The magnetization curve of the spin-(½, 2) Heisenberg comb

Each cell n ∈ ℤ has spins aₙ and bₙ of lengths ½ and 2 (ħ = 1), and

H = H₀ − h Sᶻ_total, with H₀ = Σₙ [aₙ·aₙ₊₁ − 0.75 aₙ·bₙ].

Bound M, the ground state's Sᶻ per cell, for h ≥ 0.

Bounds on energies, M and h are rounded outwards (lower ones down, upper ones up). Widths come from the printed bounds.

Let e(h) be the ground-state energy per cell. At h = 0.9, the translates of

K = a₁·a₂ − 0.75 a₁·b₁ + (1/12) aᶻ₁ − (59/60) aᶻ₂ − 0.9 bᶻ₁

add up to H. The lowest sectors of K begin at −1.359 for total Sᶻ = 0 (4 states), −2.083 for 1 (4), −2.768 for 2 (3) and −2.75 for 3 (1). So e(0.9) ≥ −2.768.

Below, L ≤ e comes in the same way from clusters of up to seven spins, with optimized weights. These are separate certificates, which are not printed, and L(0.9) = −2.7583 improves on the bound from K. A matrix-product state with ⟨H₀⟩ ≤ ε and magnetization m (both rounded safely) gives e ≤ U = ε − hm, rounded up. Reversing all spins shows that M ≥ 0 for h > 0. A ground state at h is a trial state at h′, so (h′ − h)M ≤ U(h) − L(h′), and the best h′ on each side gives the last column. A cluster certificate proves M = 2.5 for h > 0.931.

h | ε | m | U | L | proved M
0 | −1.0786 | 0 | −1.0786 | −1.105 | within ±0.77
0.1 | −1.0306 | 0.9764 | −1.1282 | −1.155 | 0.23 to 1.61
0.2 | −0.9417 | 1.5922 | −1.2601 | −1.289 | 1.05 to 2.01
0.3 | −0.8665 | 1.8998 | −1.4364 | −1.468 | 1.47 to 2.17
0.4 | −0.8122 | 2.0576 | −1.6352 | −1.661 | 1.73 to 2.25
0.5 | −0.7733 | 2.1448 | −1.8457 | −1.869 | 1.88 to 2.29
0.6 | −0.7399 | 2.2056 | −2.0632 | −2.089 | 2.01 to 2.32
0.7 | −0.7043 | 2.2605 | −2.2866 | −2.312 | 2.08 to 2.36
0.8 | −0.6587 | 2.3211 | −2.5155 | −2.535 | 2.15 to 2.43
0.9 | −0.581 | 2.4119 | −2.7517 | −2.7583 | 2.20 to 2.49
1 | −0.5 | 2.5 | −3 | −3 | 2.5

The trial magnetization rises at every step of this grid until it saturates.

At h = 0.5, the rows 0.3 and 0.9 give (−1.468 + 1.8457)/0.2 ≤ M ≤ (−1.8457 + 2.7583)/0.4. That interval depends on the cluster (a run of sites in the order a₁, b₁, a₂, …) as follows.

best of up to three clusters of each length, by the sum of both L | L(0.3) | L(0.9) | M(0.5) | width, as a part of saturation | time
a₁b₁a₂ | −1.62 | −2.768 | 1.12 to 2.31 | 48% | 0.03 s
a₁…b₂ | −1.566 | −2.766 | 1.39 to 2.31 | 37% | 0.04 s
a₁…a₃ | −1.485 | −2.7612 | 1.80 to 2.29 | 20% | 0.06 s
a₁…b₃ | −1.48 | −2.7603 | 1.82 to 2.29 | 19% | 0.2 s
first table (up to 7 spins) | −1.468 | −2.7583 | 1.88 to 2.29 | 16% | 0.2 s

The rounded table can't prove an exactly flat plateau, but it limits how wide one can be. A state of magnetization M has ⟨H₀⟩ ≥ L + hM for every row of the first table. To be a ground state it must lie at or below every trial energy, which is possible only between the fields listed here for chosen values of M.

M | ⟨H₀⟩ ≥ | lowest h | highest h
1/2 | −1.105 | 0 | (−0.9417 + 1.105)/(1.5922 − 0.5) ≤ 0.15
3/2 | −0.989 | (−0.989 + 1.0306)/(1.5 − 0.9764) ≥ 0.07 | (−0.8665 + 0.989)/(1.8998 − 1.5) ≤ 0.31